Completing the square for a hindered plane rotor

(a) A plane rotor has H = −d²/dθ² + V with V = −(1/4) cos θ, on 2π-periodic functions and in units of its rotational constant. E₀ is its lowest energy among states odd in θ. Bound E₀ from below by factorizing H, and from above by a trial state.
(b) As in (a), with V = −(1/2) cos θ.
(c) As in (a), with V = −9 cos θ.

Bounds are rounded outwards (lower ones down, upper ones up). Gaps, and the percentages by which bounds miss, come from the rounded numbers as printed.

(a) Writing ψ = f(θ) sin θ turns H into −∇² + V on f, where ∇²f = f″ + 2f′ cot θ, with weight sin²θ, and V gains the constant 1. With c = cos θ ∈ [−1, 1] and the constant 1 included, V = 1 − c/4.

For real W(θ), integrating ‖f′ + Wf‖² by parts gives H = A†A + U, with A = d/dθ + W and U = V + div W − W², where div W = W′ + 2W cot θ. As A†A ≥ 0, E₀ ≥ inf U, and a number lies under U if the difference can be written with no negative term.

With W = a sin θ, U = a²c² + (3a − 1/4)c + 1 − a², and inf U is largest near a = 0.0831. For W = (1/12) sin θ,
  div W = c/4 and W² = 1/144 − c²/144
  U = c²/144 + 143/144
  U − 143/144 = c²/144 ≥ 0
so E₀ ≥ 143/144 > 0.993055.

Upper bound. The mean energy of any trial state is at least E₀. Take f = 1 + c/12, so that f′ = −(1/12) sin θ. Averaging over the normalized measure, ⟨cⁿ⁺²⟩/⟨cⁿ⟩ = (n + 1)/(n + 4) and odd moments vanish, so ⟨c²⟩ = 1/4. Then
  norm = ⟨c²/144 + c/6 + 1⟩ = 1/576 + 1 = 577/576
  kinetic = ⟨−c²/144 + 1/144⟩ = −1/576 + 1/144 = 1/192
  potential = ⟨−c³/576 − 5c²/144 − c/12 + 1⟩ = −5/576 + 1 = 571/576
and E₀ ≤ (1/192 + 571/576)/(577/576) = 574/577 < 0.994801.

So 0.993055 ≤ E₀ ≤ 0.994801, a gap of 0.14% of the height above the bottom of the well (1.24). Numerically (uncertified) E₀ ≈ 0.9947973. On the same scale the lower bound misses it by 0.14%, and the upper by 0.00030%. In the numerical state, ⟨A†A⟩ makes up under 1% of E₀ − 143/144 and ⟨U − 143/144⟩ the rest.

(b) With c = cos θ ∈ [−1, 1] and the constant 1 included, V = 1 − c/2.

With W = a sin θ, U = a²c² + (3a − 1/2)c + 1 − a², and inf U is largest near a = 0.165. For W = (1/6) sin θ,
  div W = c/2 and W² = 1/36 − c²/36
  U = c²/36 + 35/36
  U − 35/36 = c²/36 ≥ 0
so E₀ ≥ 35/36 > 0.972222.

Upper bound. Take f = 1 + c/6, so that f′ = −(1/6) sin θ. Averaging over the normalized measure, ⟨cⁿ⁺²⟩/⟨cⁿ⟩ = (n + 1)/(n + 4) and odd moments vanish, so ⟨c²⟩ = 1/4. Then
  norm = ⟨c²/36 + c/3 + 1⟩ = 1/144 + 1 = 145/144
  kinetic = ⟨−c²/36 + 1/36⟩ = −1/144 + 1/36 = 1/48
  potential = ⟨−c³/72 − 5c²/36 − c/6 + 1⟩ = −5/144 + 1 = 139/144
and E₀ ≤ (1/48 + 139/144)/(145/144) = 142/145 < 0.979311.

So 0.972222 ≤ E₀ ≤ 0.979311, a gap of 0.48% of the height above the bottom of the well (1.48). Numerically (uncertified) E₀ ≈ 0.9792562. On the same scale the lower bound misses it by 0.48%, and the upper by 0.0037%. In the numerical state, ⟨A†A⟩ makes up under 1% of E₀ − 35/36 and ⟨U − 35/36⟩ the rest.

(c) With c = cos θ ∈ [−1, 1] and the constant 1 included, V = 1 − 9c.

With W = a sin θ, U = a²c² + (3a − 9)c + 1 − a², and inf U is largest near a = 1.72. For W = (5/3) sin θ,
  div W = 5c and W² = 25/9 − 25c²/9
  U = 25c²/9 − 4c − 16/9
  U + 161/50 = 25c²/9 − 4c + 649/450 = (25/9)(c − 18/25)² + 1/450 ≥ 0
so E₀ ≥ −161/50 = −3.22.

Upper bound. Take f = 1 + 2c, so that f′ = −2 sin θ. Averaging over the normalized measure, ⟨cⁿ⁺²⟩/⟨cⁿ⟩ = (n + 1)/(n + 4) and odd moments vanish, so ⟨c²⟩ = 1/4. Then
  norm = ⟨4c² + 4c + 1⟩ = 1 + 1 = 2
  kinetic = ⟨−4c² + 4⟩ = −1 + 4 = 3
  potential = ⟨−36c³ − 32c² − 5c + 1⟩ = −8 + 1 = −7
and E₀ ≤ (3 − 7)/2 = −2.

A more flexible state does better. Take f = 1 + 5c/2 + 2c², so that f′ = (−4c − 5/2) sin θ. With ⟨c⁴⟩ = 1/8 as well,
  norm = ⟨4c⁴ + 10c³ + 41c²/4 + 5c + 1⟩ = 1/2 + 41/16 + 1 = 65/16
  kinetic = ⟨−16c⁴ − 20c³ + 39c²/4 + 20c + 25/4⟩ = −2 + 39/16 + 25/4 = 107/16
  potential = ⟨−36c⁵ − 86c⁴ − 329c³/4 − 139c²/4 − 4c + 1⟩ = −43/4 − 139/16 + 1 = −295/16
and E₀ ≤ (107/16 − 295/16)/(65/16) = −188/65 < −2.89.

So −3.22 ≤ E₀ ≤ −2.89, a gap of 5.5% of the height above the bottom of the well (6.03). Numerically (uncertified) E₀ ≈ −2.968. On the same scale the lower bound misses it by 4.2%, and the upper bounds −2.00 and −2.89 by 16% and 1.3%. In the numerical state, ⟨A†A⟩ makes up 15% of E₀ + 161/50 and ⟨U + 161/50⟩ the other 85%.